The scattering length of the finite-range potential r⁶(1 − r³) in the s wave, bounded by its Born series

In the continuum in three dimensions, H = −∇² + g v(r) (ħ = 1, mass ½), with v(r) = r⁶(1 − r³) for r < 1 and v = 0 beyond. At zero energy and ℓ = 0 the radial function R approaches 1 − a/r. How tightly do N Born terms confine a at g = 800 and g = −29, and what changes with ℓ = 1?

Bounds are rounded outwards (lower ones down, upper ones up), as is the limit on the eigenvalues x, but coefficients in formulas go to the nearest. Percentages, except shares of μ, come from the printed numbers.

Expand R = Σ(−g)ⁿfₙ from the free solution f₀ = 1. Later orders are bounded and solve −fₙ₊₁″ − 2fₙ₊₁′/r = v fₙ with fₙ₊₁′(1) = −fₙ₊₁(1). Then a = m₀g − m₁g² + m₂g³ − …, with mₙ = fₙ₊₁(1).

v f₀ = r⁶ − r⁹
f₁ = 3/88 − r⁸/72 + r¹¹/132
m₀ = 1/36 ≈ 0.02777778
v f₁ = 3r⁶/88 − 3r⁹/88 − r¹⁴/72 + 17r¹⁷/792 − r²⁰/132
f₂ = 953/882816 − r⁸/2112 + r¹¹/3872 + r¹⁶/19584 − 17r¹⁹/300960 + r²²/66792
m₁ = 41/46920 ≈ 0.0008738278
m₂ = 2971/107805600, m₃ ≈ 8.692351×10⁻⁷, m₄ ≈ 2.741668×10⁻⁸, m₅ ≈ 8.647537×10⁻¹⁰, m₆ ≈ 2.727533×10⁻¹¹

These are moments of a positive measure μ on the eigenvalues x of the Birman–Schwinger kernel K = √v (−∇²)⁻¹ √v, and a = ∫ g dμ/(1 + gx). Here Tr K = 3/88 ≈ 0.034091 and Tr K² = 5/5016 ≈ 0.00099681, which exceeds each x², so 0 < x < 1/31. For g > −31, Jensen's inequality for dμ shows that (g/36)/(1 + 123g/3910) is below a for repulsion and above it for attraction. For x dμ it gives a ≤ g/36 − (41g²/46920)/(1 + 50507g/1601460). For (1 − 31x)dμ, whose mean is (m₁ − 31m₂)/(m₀ − 31m₁) = 1153/40740, it gives a ≥ 0.00561829g/(1 + 1153g/40740) + 0.0221595g/(1 + g/31). With m₀m₂ − m₁² ≈ 1.9490×10⁻⁹, m₀m₃ − m₁m₂ ≈ 6.3717×10⁻¹¹ and m₁m₃ − m₂² ≈ 7.0735×10⁻¹⁴, the two-point Gauss rule sharpens the first formula to (g/36 + 0.0000342776g²)/(1 + 0.0326918g + 0.0000362928g²). Decimals are shown rounded, while these formulas, the Born sums and the bounds use unrounded ones. The tables use such rules for N moments, fixing nodes at the ends of the range as needed (Radau, Lobatto), and gaps are relative to a as found by direct integration.

At g = 800 the series diverges, its radius being below m₀/m₁ ≈ 31.79:
N | Born sum | lower | upper | gap
1 | 22.22 | 0.828 | 22.3 | 2450%
2 | −537.0 | 0.849 | 1.360 | 58%
3 | 13570 | 0.851 | 0.902 | 5.8%
4 | −342500 | 0.87652 | 0.900 | 2.7%
5 | 8641000 | 0.87656 | 0.87766 | 0.13%
6 | −2.180×10⁸ | 0.8774255 | 0.87765 | 0.026%
7 | 5.502×10⁹ | 0.8774259 | 0.8774363 | 0.0012%
Direct integration (uncertified) gives 0.8774352, so the upper bound has 96% of the slack at N = 4. The hard sphere's a ≤ 1 beats the upper bound up to N = 2.

At g = −29 the sector has no bound state, since 29 < 31:
N | Born sum | lower | upper | gap
1 | −0.8056 | −12.49 | −0.80 | 124%
2 | −1.540 | −12.20 | −9.18 | 32%
3 | −2.213 | −10.87 | −9.4112 | 15%
4 | −2.827 | −9.53 | −9.419429 | 1.2%
5 | −3.390 | −9.41987 | −9.41945724 | 0.0044%
Direct integration (uncertified) gives −9.41945752, so the four-term sum misses by 70% and the Gauss rule by 0.00030%.

With ℓ = 1, R approaches r − a/r², R/r = Σ(−g)ⁿfₙ, f₀ = 1 and −fₙ₊₁″ − 4fₙ₊₁′/r = v fₙ with fₙ₊₁′(1) = −3fₙ₊₁(1):
v f₀ = r⁶ − r⁹
f₁ = 1/88 − r⁸/88 + r¹¹/154
m₀ = 1/154 ≈ 0.006493506
v f₁ = r⁶/88 − r⁹/88 − r¹⁴/88 + r¹⁷/56 − r²⁰/154
f₂ = 221/2059904 − r⁸/7744 + r¹¹/13552 + r¹⁶/26752 − r¹⁹/23408 + r²²/84700
m₁ = 47/804650 ≈ 0.00005841049
m₂ = 21473/40148816400, m₃ ≈ 4.905577×10⁻⁹
Now Tr K = 1/88 ≈ 0.011364, so 0 < x < 1/88. For g > −88, 0.00515922g/(1 + 5176g/617463) + 0.00133429g/(1 + g/88) ≤ a ≤ g/154 − (47g²/804650)/(1 + 21473g/2345112). At g = 800 that is 0.641 ≤ a ≤ 0.705, around the integrated 0.6766, a gap of 9.5% instead of 5.8%. The Gauss rule (g/154 + 6.81144×10⁻⁶ g²)/(1 + 0.0100442g + 7.98491×10⁻⁶ g²) gives a ≥ 0.6754. Numerically, the largest x is 1/109.0 instead of 1/31.70, and its share of μ 98% instead of 99.7%.